Consistent marginals for the spin-(1, ½) XXZ two-leg ladder with single-ion anisotropy

Each cell n ∈ ℤ has spins aₙ and bₙ of lengths 1 and ½ (ħ = 1), and

H = Σₙ [−(aˣₙaˣₙ₊₁ + aʸₙaʸₙ₊₁) − (bˣₙbˣₙ₊₁ + bʸₙbʸₙ₊₁) − 0.5 (aᶻₙaᶻₙ₊₁ + bᶻₙbᶻₙ₊₁) + aˣₙbˣₙ + aʸₙbʸₙ + 0.5 aᶻₙbᶻₙ − 0.25 (aᶻₙ)²].

Bound the ground-state energy per cell, e, by requiring a cluster's density matrix to look translation invariant.

Gaps and percentages come from the printed, rounded numbers, unless stated otherwise.

On the consecutive sites a₁, b₁, a₂, b₂, a₃ (written a₁…a₃), sharing each term equally among its copies gives

K = −(1/2) (aˣ₁aˣ₂ + aʸ₁aʸ₂ + aˣ₂aˣ₃ + aʸ₂aʸ₃ + bᶻ₁bᶻ₂) − (bˣ₁bˣ₂ + bʸ₁bʸ₂) − (1/4) (aᶻ₁aᶻ₂ + aᶻ₂aᶻ₃) + (1/2) (aˣ₁bˣ₁ + aʸ₁bʸ₁ + aˣ₂bˣ₂ + aʸ₂bʸ₂) + (1/4) (aᶻ₁bᶻ₁ + aᶻ₂bᶻ₂) − (1/12) [(aᶻ₁)² + (aᶻ₂)² + (aᶻ₃)²],

whose translates add up to H. The lowest sectors of K begin at −2.1215 for total Sᶻ = 0 (26 states), −2.058 for ±1 (22) and −1.832 for ±2 (13). So e ≥ −2.1215 (bounds are verified and rounded outwards). Averaged over translations, the true state has the same reduced density matrix (marginal) on a₁b₁a₂ and a₂b₂a₃, and minimizing ⟨K⟩ under that condition raises the bound to −2.0940. To see what matters, each row below requires one more operator to have the same mean on all its copies in the cluster. Each was picked for its gain and simplicity, from up to 13 tried at that step.

operator | copies' means in the previous optimal density matrix | e ≥ | part of the full gain so far | lost if only this row is dropped (from unrounded values)
aˣₙaˣₙ₊₁ + aʸₙaʸₙ₊₁ | 1.08, 1.19 | −2.1120 | 35% | 0.6%
(aᶻₙ)² | 0.50, 0.49, 0.37 | −2.1037 | 65% | 22%
aᶻₙbᶻₙ(aᶻₙ₊₁)² | −0.064, −0.043 | −2.10151 | 73% | 12%
(aᶻₙ)²bˣₙaˣₙ₊₁ + (aᶻₙ)²bʸₙaʸₙ₊₁ | −0.228, −0.216 | −2.1004 | 77% | 15%
bᶻₙaᶻₙ₊₁ | −0.031, −0.053 | −2.0989 | 82% | 10%
(aᶻₙ)²(aᶻₙ₊₁)² | 0.241, 0.256 | −2.0974 | 88% | 4%
{bₙ·aₙ, aₙ·aₙ₊₁} (anticommutator) | −1.320, −1.291 | −2.0964 | 91% | 4%

The multipliers of these conditions add terms that cancel between translates. Rounded, they give the certificate

K′ = −0.53 (aˣ₁aˣ₂ + aʸ₁aʸ₂) − 0.47 (aˣ₂aˣ₃ + aʸ₂aʸ₃) − (bˣ₁bˣ₂ + bʸ₁bʸ₂) − 0.25 aᶻ₁aᶻ₂ − 0.25 aᶻ₂aᶻ₃ − 0.5 bᶻ₁bᶻ₂ + 0.5 (aˣ₁bˣ₁ + aʸ₁bʸ₁) + 0.5 (aˣ₂bˣ₂ + aʸ₂bʸ₂) + 0.25 aᶻ₁bᶻ₁ + 0.25 aᶻ₂bᶻ₂ − 0.23 (aᶻ₁)² + 0.24 (aᶻ₂)² − 0.26 (aᶻ₃)² − 0.48 aᶻ₁bᶻ₁(aᶻ₂)² + 0.48 aᶻ₂bᶻ₂(aᶻ₃)² − 0.45 [(aᶻ₁)²bˣ₁aˣ₂ + (aᶻ₁)²bʸ₁aʸ₂] + 0.45 [(aᶻ₂)²bˣ₂aˣ₃ + (aᶻ₂)²bʸ₂aʸ₃] + 0.32 bᶻ₁aᶻ₂ − 0.32 bᶻ₂aᶻ₃ − 0.16 (aᶻ₁)²(aᶻ₂)² + 0.16 (aᶻ₂)²(aᶻ₃)² − 0.06 {b₁·a₁, a₁·a₂} + 0.06 {b₂·a₂, a₂·a₃}.

The lowest sectors of K′ begin at −2.096 for total Sᶻ = 0, −2.09753 for ±1 and −1.882 for ±2. So e ≥ −2.0976. The last row's −2.0964 uses the multipliers before rounding, and the full −2.0940 uses all the conditions, in separate certificates.

Matrix-product states of bond dimension χ give e ≤ −2.006 (χ = 2), −2.019 (χ = 4), −2.021 (χ = 8) and −2.022 (χ = 32). The best product state found has −1.878, so the correlation energy is about 0.144. The table's three lower bounds impose no condition, equal means for the terms of H, and equal marginals. The gap from the third to −2.022 is given relative to the correlation energy.

best cluster tried of each length | states | no condition | terms of H | marginals | gap | time
a₁…b₂ | 36 | −2.189 | −2.189 | −2.189 | 116% | 0.4 s
a₁…a₃ | 108 | −2.1215 | −2.103 | −2.0940 | 50% | 0.1 s
a₁…b₃ | 216 | −2.090 | −2.080 | −2.080 | 40% | 0.2 s
a₁…a₄ | 648 | −2.077 | −2.065 | −2.064 | 29% | 1 s

Hence −2.064 ≤ e ≤ −2.022. The lower bound comes from the marginals on a₁…a₄, by a separate certificate that is not printed. On a₁…a₄, operators outside H close 2% of the gap left at −2.065.

uncertified mean (a selection) | optimum on 5 spins | on 7 | trial state
aˣₙaˣₙ₊₁ + aʸₙaʸₙ₊₁ | 1.110 | 1.064 | 1.020
bˣₙbˣₙ₊₁ + bʸₙbʸₙ₊₁ | 0.263 | 0.249 | 0.243
aᶻₙaᶻₙ₊₁ | −0.144 | −0.110 | −0.077
bᶻₙbᶻₙ₊₁ | −0.025 | −0.017 | −0.015
aˣₙbˣₙ + aʸₙbʸₙ | −0.619 | −0.621 | −0.613
aᶻₙbᶻₙ | −0.131 | −0.136 | −0.130
(aᶻₙ)² | 0.487 | 0.502 | 0.512
aᶻₙbᶻₙ(aᶻₙ₊₁)² | −0.056 | −0.064 | −0.065

The optimum has entropy 0.82 bits on a₁…a₃ but 1.73 on a₁b₁a₂, a drop that no translation-invariant state can have. On a₁…a₄ the drop is 0.80 bits.

With coefficient g on O = (aᶻₙ)², equal marginals within a₁…b₃ and freshly optimized trial states with χ ≤ 16 give:

g | e ≥ | e ≤ | product state | gap | ⟨O⟩ at the optimum | in the trial state
−0.125 | −2.018 | −1.958 | −1.813 | 41% | 0.487 | 0.499
−0.25 | −2.080 | −2.021 | −1.878 | 41% | 0.499 | 0.512
−0.375 | −2.143 | −2.086 | −1.945 | 40% | 0.510 | 0.525
−0.5 | −2.207 | −2.153 | −2.012 | 38% | 0.522 | 0.538
−0.75 | −2.341 | −2.290 | −2.153 | 37% | 0.546 | 0.564